Quantum bond vibrations in a C₂₀H₁₄ skeleton with one five-membered ring, one six-membered ring, one seven-membered ring and one eight-membered ring

In a Su–Schrieffer–Heeger model without Coulomb terms, 20 π electrons in all, each of spin ½, move on 20 carbon atoms, bonded along 1–2–3–4–5–6–7–8–2, 1–20–19–3, 4–12–11–10–9–5, 10–18–17–16–15–14–13–11. The one-electron matrix h has −t on each of the 23 bonds, and each t is the coordinate of its own untruncated oscillator, with the potential (t − 1)²/κ and the quantum ω. In units of an unstrained bond's hopping, κ = 0.6 and ω = 0.05. Enclose the ground energy E, counted from the free oscillators' zero-point energy.

Bounds are rounded outwards (lower ones down, upper ones up), and both terms of a bond's energy are rounded so as to lower it. The tables' gaps come from the printed numbers.

At t = 1, det(x + h) = x²⁰ − 23x¹⁸ + 221x¹⁶ − 2x¹⁵ − 1158x¹⁴ + 30x¹³ + 3618x¹² − 176x¹¹ − 6908x¹⁰ + 518x⁹ + 7916x⁸ − 808x⁷ − 5104x⁶ + 640x⁵ + 1607x⁴ − 214x³ − 175x² + 10x + 4. The occupied Hückel levels are −2.473, −2.179, −1.822, −1.619, −1.494, −1.382, −1.056, −0.703, −0.546, −0.193, which before rounding give −26.932. A Lewis structure that doubles 1–20, 2–8, 3–19, 4–12, 5–9, 6–7, 10–18, 11–13, 14–15, 16–17, at t = 1.6, gives E ≤ −10·2.6 = −26.

At any geometry the electrons' energy is at least −tr|X|, with X = h − μ, and tr|X| ≤ tr(A + XA⁻¹X)/2 for every matrix A > 0. That is quadratic in the t's, so H lies above a set of softened harmonic oscillators. For μ = 0 and a diagonal A, each atom adds −A/2. A bond gains −ct², with c the mean of 1/A on its two atoms, and its ground energy is −c/(1 − κc) + (ω/2)(√(1 − κc) − 1).
A = 2.1, as in McClelland's bound, gives E ≥ −20·1.05 − 23(0.6667 + 0.0039) = −36.4238. Better, take A = 2 on the 14 atoms with two bonds and 2.4 on the six atoms with three bonds:
nine bonds of type 2–2: c = 1/2, 1 − κc = 7/10, energy −0.7143 − 0.0041
ten bonds of type 2–3: c = 11/24, 1 − κc = 29/40, energy −0.6322 − 0.0038
four bonds of type 3–3: c = 5/12, 1 − κc = 3/4, energy −0.5556 − 0.0034
So E ≥ −(14·2 + 6·2.4)/2 − 9·0.7184 − 10·0.636 − 4·0.559 = −36.2616.

From above, relaxing the bonds to t = 1 + κp, with p the bond order, moves the levels to −3.30, −2.92, −2.48, −2.23, −2.06, −1.84, −1.45, −0.96, −0.80, −0.43, at an elastic cost of 5.020. From the unrounded levels, that determinant gives E ≤ −31.889, and mixing in states with one phonon and one electron–hole pair gives E ≤ −31.926 (50 ms). The unrounded levels' HOMO–LUMO gap goes from 0.343 to 0.790. The tables give upper minus lower bound relative to the upper bound's gain over Hückel, here 4.994. The choice A = |X|, with μ at the Fermi level, makes the inequality exact at one geometry. At the relaxed one its diagonal is 1.73, 2.08, 2.03, 2.06, 2.10, 1.70, 1.83, 1.71, 1.73, 2.08, 2.07, 1.74, 1.72, 1.78, 1.76, 1.75, 1.78, 1.71, 1.74, 1.81. The first two rows are worked above, and each later bound is a separate certificate with a full matrix A.
A | E ≥ | gap
a number | −36.4238 | 90%
by number of bonds | −36.2616 | 87%
|X| with every t ≈ 1.35 | no bound: the oscillators are unstable | undefined
|X| at the relaxed geometry | −32.059 | 2.7%
optimized (0.1 s) | −32.057 | 2.6%

At the relaxed geometry the comparison potential touches the true one and is convex, so for classical nuclei that geometry is the global minimum (to 10⁻⁶ in energy). The optimized A leaves frequencies of 0.47 to 0.86 times ω. Against the determinant it loses 0.168, 1.4% of that in the potential's minimum and 98.6% in zero-point energy, while the phonon admixture gains 0.037. Uncertified:
bonds | Hückel p | relaxed t | mean t in the lower bound
1–2 | 0.58 | 1.33 | 1.33
1–20 | 0.67 | 1.42 | 1.42
2–3 | 0.43 | 1.24 | 1.24
2–8 | 0.58 | 1.37 | 1.37
3–4 | 0.50 | 1.29 | 1.29
3–19 | 0.62 | 1.40 | 1.39
4–5 | 0.50 | 1.32 | 1.31
4–12 | 0.56 | 1.33 | 1.34
5–6 | 0.57 | 1.32 | 1.32
5–9 | 0.53 | 1.32 | 1.32
6–7 | 0.66 | 1.42 | 1.41
7–8 | 0.65 | 1.37 | 1.37
9–10 | 0.69 | 1.43 | 1.43
10–11 | 0.48 | 1.29 | 1.29
10–18 | 0.41 | 1.21 | 1.22
11–12 | 0.68 | 1.42 | 1.42
11–13 | 0.42 | 1.21 | 1.22
13–14 | 0.78 | 1.51 | 1.50
14–15, 16–17 | 0.49 | 1.24 | 1.25
15–16 | 0.76 | 1.50 | 1.49
17–18 | 0.79 | 1.51 | 1.50
19–20 | 0.64 | 1.36 | 1.36

one change | range of relaxed t | E ≥, relaxed A | E ≥, optimized A | E ≤ | gap
ω = 0.03 | as above | −31.992 | −31.991 | −31.911 | 1.6%
ω = 0.3 | as above | −32.906 | −32.831 | −32.078 | 15%
ω = 0.5 | as above | −33.583 | −33.398 | −32.176 | 23%
ω = 1 | as above | −35.275 | −34.689 | −32.369 | 43%
κ = 0.1 | 1.04 to 1.08 | −27.786 | −27.786 | −27.757 | 3.5%
κ = 0.2 | 1.08 to 1.16 | −28.640 | −28.639 | −28.585 | 3.3%
κ = 0.3 | 1.11 to 1.25 | −29.493 | −29.492 | −29.416 | 3.1%
κ = 1.2 | 1.35 to 2.08 | −37.247 | −37.241 | −37.026 | 2.1%
κ = 1.5 | 1.41 to 2.38 | unstable | −39.877 | −39.628 | 2.0%